Temple and Schur bounds for Ni₄ as a butterfly

All 4 sites are Ni²⁺ (s = 1). H = Σ J Sᵢ·Sⱼ over 5 bonds (model values, cm⁻¹):
J = 25 on 1–2
J = 12 on 1–3, 2–3, 2–4
J = 8 on 1–4
Bound E(S), the lowest energy of total spin S, and find the ground state's spin.

Bounds are rounded outwards (lower ones down, upper ones up), and the squared elements w and the terms of Schur's sum are rounded up. Errors and differences come from the printed numbers.

With S(…) summing spins, H is H₀ = 25 S₁·S₂ + 12 S(1,2)·S(3,4) plus V = −4 S₁·S₄. If S(1,2) and S(3,4) have spins a and b, H₀ has Kambe's levels ε = 6.5 a(a+1) − 6 b(b+1) + 6 S(S+1) − 50. Also −4 S₁·S₄ ≥ −4×1×1 = −4.

By Weyl, a sector's nth level is at least its nth ε − 4; ρ is this bound for n = 2. Its first Kambe state has ⟨H⟩ = η ≥ E, where each bond of V adds J × projection factors × the dot product of the groups it joins. V's squared elements w to other states follow from 6j symbols, and only nonzero ones are listed. Temple gives E ≥ η − Σw/(ρ − η) if η < ρ. The Schur complement gives E ≥ L if L < ρ and Σ w/(ε − 4 − L) ≤ η − L.

S = 1, 6 multiplets: (a, b) = (1, 2) at ε = −61, (0, 1) at −50, (1, 1) at −37, (2, 2) at −35, …
  η = −61 − 4×(1/2)×(1/2)×(−3) = −58, and ρ = −54.
  To (0, 1) at −50: w = 4²×5/9 < 8.889
  To (1, 1) at −37: w = 4²×5/48 < 1.667
  To (2, 2) at −35: w = 4²×3/16 = 3
  To (2, 1) at −11: w = 4²×1/144 < 0.1112
  Temple: E ≥ −58 − 13.6672/4 ≥ −61.42.
  Schur: L = −59.78 works, as 8.889/5.78 + 1.667/18.78 + 3/20.78 + 0.1112/44.78 ≤ 1.538 + 0.089 + 0.145 + 0.003 = 1.775 ≤ 1.78.

S = 0, 3 multiplets: (a, b) = (0, 0) at ε = −50, (1, 1) at −49, (2, 2) at −47.
  η = −50 + 0 = −50, and ρ = −53.
  To (1, 1) at −49: w = 4²×4/3 < 21.34
  Temple fails, as η ≥ ρ.
  Schur: L = −56.36 works, as 21.34/3.36 ≤ 6.352 ≤ 6.36. Weyl's −54 is better.

S = 2, 6 multiplets: (a, b) = (0, 2) at ε = −50, (1, 2) at −37, (1, 1) at −13, (2, 2) at −11, …
  η = −50 + 0 = −50, and ρ = −41.
  To (1, 2) at −37: w = 4²×1 = 16
  To (1, 1) at −13: w = 4²×1/3 < 5.334
  Temple: E ≥ −50 − 21.334/9 ≥ −52.38.
  Schur: L = −51.66 works, as 16/10.66 + 5.334/34.66 ≤ 1.501 + 0.154 = 1.655 ≤ 1.66.

Diagonalization certifies −59.28306 ≤ E(1) ≤ −59.28305. Errors from that upper end, relative to η − E ≈ −58 + 59.28305 = 1.28305, with Schur and Ritz keeping the lowest Kambe states exactly:
  Weyl: ≥ −65 (446%)
  Temple: ≥ −61.42 (167%)
  1 state: ≥ −59.78 (39%), ≤ −58 (100%)
  2 states: ≥ −59.360 (6.0%), ≤ −58.98 (24%)
  3 states: ≥ −59.336 (4.1%), ≤ −59.15 (10%)
  5 states: ≥ −59.28313 (<0.01%), ≤ −59.28261 (0.034%)

For other spins Weyl gives E(3) ≥ −5 from (1, 2), E(4) ≥ 69 from (2, 2). So S = 1 is lowest, by between −54 + 59.28305 = 5.28305 and −50 + 59.28306 = 9.28306 cm⁻¹.